Quantum Max Cut on a 3-regular graph with 6 vertices and 9 edges, with weights

On 6 qubits, hᵢⱼ = (1 − SWAPᵢⱼ)/2 projects on a singlet. Bound the top eigenvalue λ of Σ w hᵢⱼ over the 9 edges:
w = 3 on 1–2, 1–3, 2–3, 4–5, 4–6, 5–6
w = 2 on 1–5, 2–6, 3–4

Bounds are rounded outwards (lower ones down, upper ones up). Percentages come from the printed bounds, and the share of λ that the matching achieves is rounded down.

Any state's score bounds λ from below. A maximum cut, {1,4,6} | {2,3,5}, misses 2–3, 4–6, and scores 18/2 as a product state. Singlets on the matching 1–3, 2–6, 4–5 leave 1/4 on the other edges, and score 8 + 16/4 = 12.

From above, a star of d edges has Σh ≤ (d+1)/2, so the positive parts of 2⟨h⟩ − 1 form a fractional matching. Its dual, yᵢ + yⱼ ≥ w with y = 3/2 on every vertex, gives λ ≤ (24 + 9)/2 = 16.5.

Squares of Hermitian operators are nonnegative, and expand by h² = h and {hᵢⱼ, hᵢₖ} = (hᵢⱼ + hᵢₖ − hⱼₖ)/2. Images are under the 12 symmetries generated by (2 3)(4 6), (1 2)(5 6) and (1 4)(2 6)(3 5).
  (9 − 4(h₁₂ + h₁₃) − 6h₁₅)² = 81 − 36(h₁₂ + h₁₃) − 48h₁₅ − 8h₂₃ − 12(h₂₅ + h₃₅), weight 3, 6 images
  (3 − 2(h₁₂ + h₁₃ + h₂₃))² = 9 − 6(h₁₂ + h₁₃ + h₂₃), weight 32, 2 images
The weighted sum is ≥ 0, with constant 6×3×81 + 2×32×9 = 2034. Dropping non-edges, each coefficient of −h should reach 144w:
  1–2, 1–3, 2–3, 4–5, 4–6, 5–6: 2×3×36 + 3×8 + 32×6 = 432
  1–5, 2–6, 3–4: 2×3×48 = 288
So λ ≤ 2034/144 = 14.125.

Diagonalization certifies 13.42442 ≤ λ ≤ 13.42443. Measured from the lower end, the stars are 23% off and these squares 5.2%. At level k of a hierarchy, a semidefinite program finds the best sum of squares of degree-k polynomials in Paulis or swaps:
  Pauli level 1 (3 moments): λ ≤ 17.2501, 28% off
  swap level 1 (11 moments): λ ≤ 13.42443, <0.001% off
  Pauli level 2 (11 moments): λ ≤ 13.42443, <0.001% off
  swap level 2 (16 moments): λ ≤ 13.42443, <0.001% off

Total spin 3 scores 0. For each lower total spin S, the top eigenvalue, and its bound from swap level 1 with ⟨hS²⟩ = S(S+1)⟨h⟩ imposed:
  S = 2, irrep [5,1], dimension 6 − 1 = 5: 6.5; bound 6.691
  S = 1, irrep [4,2], dimension 15 − 6 = 9: x/2 ≈ 11.212, where x² − 35x + 282 = 0; bound 11.420
  S = 0, irrep [3,3], dimension 20 − 15 = 5: x/2 ≈ 13.424, where x² − 34x + 192 = 0; bound 13.425
Only S = 0 has a bound reaching λ.

By the printed squares alone, the matching achieves 12/14.125 ≥ 84.9% of λ.